Spin conditions in density-matrix bounds: NaCCH with C1–C2 at 1.5 Å, (8e, 8o)

The model geometry is linear, with these bond lengths in Å: Na–C1 2.22; C1–C2 1.23; C2–H 1.08. From there C1–C2 is set to 1.5 Å, the pieces moving rigidly. H is the Coulomb Hamiltonian of 8 electrons in the 8 natural orbitals of a CASSCF/def2-SVP solution, averaged equally over ³A₁ and ¹A₁, with 8 inner orbitals (6 a₁, 1 b₁, 1 b₂) kept full. This finite model is defined by its integrals in double precision, and its lower bounds say nothing about the continuum.

Orbitals (C2v labels; main atomic weights):
1 (a₁): σ(C2–H); H 1s 43%, C2 2p 29%
2 (a₁): σ(C1–C2); C1 2p 42%, C2 2s 28%
3 (b₁), 4 (b₂): π(C1–C2); C2 2p 52%, C1 2p 47%
5 (b₁), 6 (b₂): π*(C1–C2); C1 2p 50%, C2 2p 47%
7 (a₁): σ*(C1–C2, C2–H); C2 2s 42%, C1 2p 28%
8 (a₁): σ*(C1–C2, C2–H); C2 2p 42%, H 1s 41%

The determinant Φ with occupations |22121000⟩ and unpaired spins up lies at −237.7971 hartree. E is H's lowest triplet eigenvalue, in millihartree (mEh) from there, and −E will be called the correlation energy. How much does each way of imposing the spin tighten the lower bound, and can the bounds order the triplet and the singlet of this H?

Energy bounds are rounded outwards (lower ones down, upper ones up), unless marked ≈. The gaps and percentages that follow come from the printed numbers.

⟨H⟩ is linear in the one- and two-electron density matrices (the moments), so its minimum under conditions that every state obeys is a lower bound, here certified in interval arithmetic. The minimizing moments are called the optimum. With annihilators a, occupations n = a†a and their total N, ⟨B†B⟩ ≥ 0 for any linear combination B of monomials aa (D), a†a† (Q) or a†a (G). For aaa (T1) or a†aa (T2), the three-electron terms cancel in ⟨B†B + BB†⟩ ≥ 0. T2′ is ⟨B†B + CC†⟩ ≥ 0, where C is of type a†aa and B adds single annihilators to it.

Full CI (584 ³A₁ functions) gives a state Ψ with the leading weights |22210100⟩ 0.443, |22121000⟩ 0.443, |22012100⟩ 0.032, |22101200⟩ 0.032, |21111110⟩ 0.012, |21220010⟩ 0.0081 and occupations 1.974, 1.962, 1.428, 1.428, 0.572, 0.572, 0.047, 0.018. With such a weight, Φ may lie well above the Hartree–Fock determinant, which would make relative gaps look smaller. Ψ proves E ≤ −120.739 and is numerically exact, so a lower bound's gap to that is its own slack. The lowest singlet (¹A₁, led by |22220000⟩ 0.849, |22022000⟩ 0.035) is at most −232.595, the lowest quintet (⁵A₁, led by |22111100⟩ 0.956, |12111110⟩ 0.0073) is at most 0.2 and the lowest septet (⁷A₁, led by |21111110⟩ 0.619, |12111110⟩ 0.311) is at most 489.6.

With only ⟨X(N − 8)⟩ = 0, for X = 1 or a†a, every spin is admitted, so the singlet caps the bound at −232.595. ⟨X(S_z − 1)⟩ = 0 admits every S ≥ 1. ⟨S²⟩ = 2 on spin-averaged moments admits mixtures, such as 2/3 singlet and 1/3 quintet (2/3×0 + 1/3×6 = 2). Those trial states give 2/3×(−232.595) + 1/3×0.2 ≈ −155.0, which is below E and caps that bound. One can also fix ⟨S²⟩ together with any S_z of the triplet. In the top component, S_z = 1, which is Ψ's and has 5 ↑ and 3 ↓ electrons, ⟨S₋S₊⟩ = 2 − 1×2 = 0, so ⟨XS₊⟩ = 0 as well.

Lower bounds on E, with gaps over the correlation energy (– was not run):
imposed | moments | DQG | DQG+T1 | DQG+T1+T2′ | seconds | ⟨S²⟩ at DQG
no spin | 352 | −253.3 (110%) | −241.6 (100%) | −234.5 (94%) | 0.1/0.3/2.0 | 0.03
S², averaged | 352 | −193.1 (60%) | −169.3 (40%) | −162.2 (34%) | 0.1/0.3/1.7 | 2.00
S_z = 1 alone | 876 | −137.57 (14%) | −126.76 (5.0%) | – | 0.8/1.5 | 2.02
S², S_z = 0 | 876 | −193.0 (60%) | −168.9 (40%) | – | 0.8/1.0 | 2.00
S², S_z = 1, S₊ | 876 | −136.74 (13%) | −126.33 (4.6%) | −121.577 (0.69%) | 0.6/1.1/12 | 2.00

The top component closes 78% of the averaged DQG gap. In a true triplet, the projection theorem gives that component's n↑, n↓ = n/2 ± 1/2 ⟨s·S⟩ for an orbital with occupation n and spin s. At the DQG optima (uncertified):
orbital | n↑, n↓ in Ψ | top component | averaged n | averaged ⟨s·S⟩ | implied n↑, n↓
1 | 0.989, 0.986 | 0.985, 0.982 | 1.960 | 0.019 | 0.990, 0.971
2 | 0.986, 0.976 | 0.983, 0.971 | 1.948 | 0.013 | 0.981, 0.968
3 | 0.961, 0.467 | 0.961, 0.470 | 1.596 | 0.485 | 1.041, 0.556
4 | 0.961, 0.467 | 0.961, 0.470 | 1.596 | 0.485 | 1.041, 0.556
5 | 0.533, 0.039 | 0.530, 0.038 | 0.404 | 0.487 | 0.446, −0.042
6 | 0.533, 0.039 | 0.530, 0.038 | 0.404 | 0.487 | 0.446, −0.042
7 | 0.029, 0.017 | 0.036, 0.021 | 0.062 | 0.007 | 0.035, 0.028
8 | 0.010, 0.008 | 0.013, 0.011 | 0.030 | 0.018 | 0.024, 0.006
No triplet has n₃↑ = 1.041, n₄↑ = 1.041, n₅↓ = −0.042 or n₆↓ = −0.042.

With S_z = 1 alone, the DQG optimum breaks ⟨XS₊⟩ = 0 for X = a†₆↓a₆↑.
term of XS₊ | Ψ | that optimum
a†₁↑a†₆↓a₆↑a₁↓ | −0.001 | 0.000
a†₂↑a†₆↓a₆↑a₂↓ | 0.001 | 0.002
a†₃↑a†₆↓a₆↑a₃↓ | −0.002 | 0.001
a†₄↑a†₆↓a₆↑a₄↓ | −0.001 | 0.000
a†₅↑a†₆↓a₆↑a₅↓ | 0.002 | 0.003
n₆↓ − n₆↑n₆↓ | 0.004 | 0.004
a†₆↓a†₇↑a₇↓a₆↑ | −0.003 | −0.004
a†₆↓a†₈↑a₈↓a₆↑ | −0.001 | 0.000
sum | −0.001 (0 before rounding) | 0.006

Even in the top component, the DQG optimum violates T1, for example on orbitals 1 [σ(C2–H)] and 7, 8 [σ*(C1–C2, C2–H)]. Take B₁ = a₇↓a₇↑a₁↓ and B₂ = a₈↓a₇↑a₁↓ (braces are anticommutators).
rounded mean of | Ψ | DQG
{B₁†, B₁} = n₁↓n₇↑n₇↓ + (1−n₁↓)(1−n₇↑)(1−n₇↓) = 1 − n₁↓ − n₇↑ − n₇↓ + n₁↓n₇↑ + n₁↓n₇↓ + n₇↑n₇↓ | 0.0107 | 0.0080
{B₂†, B₂} = n₁↓n₇↑n₈↓ + (1−n₁↓)(1−n₇↑)(1−n₈↓) | 0.0047 | 0.0005
{B₁†, B₂} = [n₁↓n₇↑ − (1−n₁↓)(1−n₇↑)]a†₇↓a₈↓ = −(1 − n₁↓ − n₇↑)a†₇↓a₈↓ | 0.0044 | 0.0058
In the last column the cross term's size exceeds the Cauchy–Schwarz limit √(0.0080×0.0005) = 0.0020. For B = B₁ − 2B₂, ⟨B†B + BB†⟩ = 0.0080 + 4×0.0005 − 4×0.0058 = −0.0132, against 0.0119 in Ψ. Alone, this 2×2 block gives E ≥ −136.66, closing 0.5% of the gap.

There too, the DQG optimum violates T2, for example on orbitals 1 [σ(C2–H)], 2 [σ(C1–C2)] and 7, 8 [σ*(C1–C2, C2–H)]. Take B₁ = a†₂↓a₇↓a₁↓ and B₂ = a†₂↓a₈↓a₁↓.
rounded mean of | Ψ | DQG
{B₁†, B₁} = n₁↓(1−n₂↓)n₇↓ + (1−n₁↓)n₂↓(1−n₇↓) = n₂↓ − n₁↓n₂↓ + n₁↓n₇↓ − n₂↓n₇↓ | 0.0195 | 0.0138
{B₂†, B₂} = n₁↓(1−n₂↓)n₈↓ + (1−n₁↓)n₂↓(1−n₈↓) | 0.0099 | 0.0024
{B₁†, B₂} = [n₁↓(1−n₂↓) − (1−n₁↓)n₂↓]a†₇↓a₈↓ = (n₁↓ − n₂↓)a†₇↓a₈↓ | 0.0078 | 0.0096
In the last column the cross term's size exceeds the Cauchy–Schwarz limit √(0.0138×0.0024) = 0.0058. For B = B₁ − 2B₂, ⟨B†B + BB†⟩ = 0.0138 + 4×0.0024 − 4×0.0096 = −0.0150, against 0.0279 in Ψ. Alone, this 2×2 block gives E ≥ −136.67, closing 0.4% of the gap.

With averaged moments, the DQG optimum violates T1, for example on orbitals 4 [π(C1–C2)] and 5, 6 [π*(C1–C2)]. Take B₁ = a₆↑a₅↓a₄↑ and B₂ = a₆↑a₅↑a₄↓.
rounded mean of | averaged Ψ | DQG
{B₁†, B₁} = n₄↑n₅↓n₆↑ + (1−n₄↑)(1−n₅↓)(1−n₆↑) = 1 − n₄↑ − n₅↓ − n₆↑ + n₄↑n₅↓ + n₄↑n₆↑ + n₅↓n₆↑ | 0.166 | 0.050
{B₂†, B₂} = n₄↓n₅↑n₆↑ + (1−n₄↓)(1−n₅↑)(1−n₆↑) | 0.087 | 0.050
{B₁†, B₂} = [n₆↑ + (1−n₆↑)]a†₄↑a†₅↓a₅↑a₄↓ = a†₄↑a†₅↓a₅↑a₄↓ | −0.001 | 0.063
In the last column the cross term's size exceeds the Cauchy–Schwarz limit √(0.050×0.050) = 0.050. For B = B₁ − B₂, ⟨B†B + BB†⟩ = 0.050 + 0.050 − 2×0.063 = −0.026, against 0.255 in the averaged Ψ.

The singlet is bounded with averaged moments and ⟨S²⟩ = 0. With the top component's bounds and the two trial energies, that encloses its height above the triplet.
conditions | singlet ≥ | at least | at most
DQG | −252.18 | −252.18 − (−120.739) = −131.441 | −232.595 − (−136.74) = −95.855
DQG+T1 | −240.71 | −240.71 − (−120.739) = −119.971 | −232.595 − (−126.33) = −106.265
DQG+T1+T2′ | −234.433 | −234.433 − (−120.739) = −113.694 | −232.595 − (−121.577) = −111.018
DQG proves that the singlet is the lower of the two in these orbitals, and the last rung pins the splitting to a width of 2.676, or 2.4% of the trial energies' difference.